Rydberg blockade on a 31-site patch of the triangular lattice, at detuning Δ = 1

31 atoms sit on a triangular grid of spacing 1 (dots are empty):
 .   .   1   2   .   .
   3   4   5   6   7
 8   9  10  11  12  13
  14  15  16  17  18
19  20  21  22  23  24
  25  26  27  28  29
 .   .  30  31   .   .
A radius of 1.9 blockades 132 pairs. No such pair may be doubly excited. In units of half the Rabi frequency, H = −Σ σˣᵢ − Δk on the allowed configurations, where k counts excited atoms and Δ = 1. Bound the lowest energy E₀.

Bounds, including those on Hψ/ψ, ⟨k⟩ and the cliques' levels, are rounded outwards (lower ones down, upper ones up). Widths come from the printed bounds.

Keeping the blockade only inside the cliques {1,3,4,10}, {2,5,6,11}, {7,12,13,18}, {8,9,15}, {14,19,20,25}, {16,17,21,22}, {23,24,28,29}, {26,27,30,31} enlarges the space, which can only lower the energy. Each clique is then a superatom whose drive grows as √size, with lowest level −(1 + √(1 + 4×4))/2 > −2.562 and −(1 + √(1 + 4×3))/2 > −2.303, so E₀ ≥ −7×2.562 − 2.303 = −20.237.

Off-diagonal elements are ≤ 0, so E₀ ≥ min Hψ/ψ for any ψ > 0 (Barta). The N(k) configurations with k excitations leave at most F(k) atoms free to be excited. Take ψ = 0.65ᵏ. Then Hψ/ψ (last column) is lowest for an excited set that leaves the most free:
k | N | such a set | its free atoms | F | −k/0.65 − k − 0.65F ≥
0 | 1 | {} | {1…31} | 31 | −20.15
1 | 31 | {1} | {7,8,9,11…31} | 24 | −18.14
2 | 333 | {1,7} | {8,9,14,15,16,17,19…31} | 19 | −17.43
3 | 1553 | {1,9,19} | {7,11,12,13,17,18,21,22,23,24,27…31} | 15 | −17.37
4 | 3222 | {1,7,9,19} | {17,21,22,23,24,27…31} | 10 | −16.66
5 | 2790 | {1,9,11,13,19} | {21,23,27…31} | 7 | −17.25
6 | 907 | {1,7,17,25,27,29} | {8,9,15} | 3 | −17.19
7 | 99 | {1,9,11,13,19,21,23} | {31} | 1 | −18.42
8 | 3 | {1,9,11,13,19,21,23,31} | {} | 0 | −20.31
So this ψ gives E₀ ≥ −20.31. From above, ψ = 0.55ᵏ weights the rows by N×0.3025ᵏ ≈ 1, 9.38, 30.5, 43.0, 27.0, 7.07, 0.695, 0.0229, 0.000210. The unrounded weights give ⟨k⟩ ≥ 2.924, so E₀ ≤ −(1 + 2/0.55)⟨k⟩ ≤ −13.55.

Now let ψ be any function of k. Barta gives E₀ ≥ −17.16 if every ratio r(k) = ψ(k+1)/ψ(k) has F(k)r(k) ≤ 17.16 − k − k/r(k−1). Rounding each down:
  r(0) = 17.16/31 → 0.5535
  r(1) = (17.16 − 1 − 1/0.5535)/24 → 0.598
  r(2) = (17.16 − 2 − 2/0.598)/19 → 0.6218
  r(3) = (17.16 − 3 − 3/0.6218)/15 → 0.6223
  r(4) = (17.16 − 4 − 4/0.6223)/10 → 0.6732
  r(5) = (17.16 − 5 − 5/0.6732)/7 → 0.6761
  r(6) = (17.16 − 6 − 6/0.6761)/3 → 0.7618
  r(7) = (17.16 − 7 − 7/0.7618)/1 → 0.9712
and finally 17.16 − 8 − 8/0.9712 ≈ 0.92 ≥ 0. This is a tridiagonal eigenproblem with squared off-diagonals (k+1)F(k) = 31, 48, 57, 60, 50, 42, 21, 8. Rayleigh's upper bound replaces F(k) by its mean (k+1)N(k+1)/N(k), giving 31, 2²×333/31 ≈ 43.0, 3²×1553/333 ≈ 42.0, 4²×3222/1553 ≈ 33.2, 5²×2790/3222 ≈ 21.6, 6²×907/2790 ≈ 11.7, 7²×99/907 ≈ 5.35, 8²×3/99 ≈ 1.94.

Or each excited atom brings its own factor:
atoms | neighbours | factor | true occupation ≈
1, 2, 3, 7, 8, 13, 19, 24, 25, 29, 30, 31 | 1: {2…6,10} | 0.67 | 0.18
4, 6, 14, 18, 26, 28 | 4: {1,2,3,5,8,9,10,11,15} | 0.54 | 0.03
5, 9, 12, 20, 23, 27 | 5: {1,2,4,6,9,10,11,12,16} | 0.67 | 0.11
10, 11, 15, 17, 21, 22 | 10: {1,3,4,5,6,9,11,14,15,16,17,21} | 0.67 | 0.08
16 | 16: {5,9,10,11,12,15,17,20,21,22,23,27} | 0.54 | 0.05
Of the 8939 configurations, none is worse than the first of these three:
  {4,6,14,16,18,26,28} excited, none free: −7 − 7/0.54 ≥ −19.963
  {3,5,7,15,17,25,27,29} excited, none free: −8 − 8/0.67 ≥ −19.941
  none excited, all free: −24×0.67 − 7×0.54 ≥ −19.860
So E₀ ≥ −19.963, against −20.31 with one factor.

Barta's and Rayleigh's bounds, each optimized separately, with parameters counted after symmetry and widths relative to the 6.1366 that driving provably gains below −8:
  ψ(k), from the two tridiagonal eigenvalues (8 parameters): [−17.1564, −13.6576], 57%
  a factor per excited atom (5 parameters): [−19.9125, −13.8754], 98.4%
  × a function of k (12 parameters): [−16.9838, −13.9344], 50%
  × a factor per free atom (17 parameters, 0.1 s): [−15.0976, −14.0924], 16%
  × pair factors at distance 2 in the blockade graph (37 parameters, 0.2 s): [−14.4686, −14.1273], 5.6%
  eigenvector (all 8939 configurations): [−14.1367, −14.1366]

Eigenvectors also give E₀ ≥ −13.3 at Δ = 0.75 and −15.0978 at 1.25. By concavity in Δ, the ground state's ⟨k⟩ lies between 4(14.1366 − 13.3) = 3.3464 and 4(15.0978 − 14.1366) = 3.8448.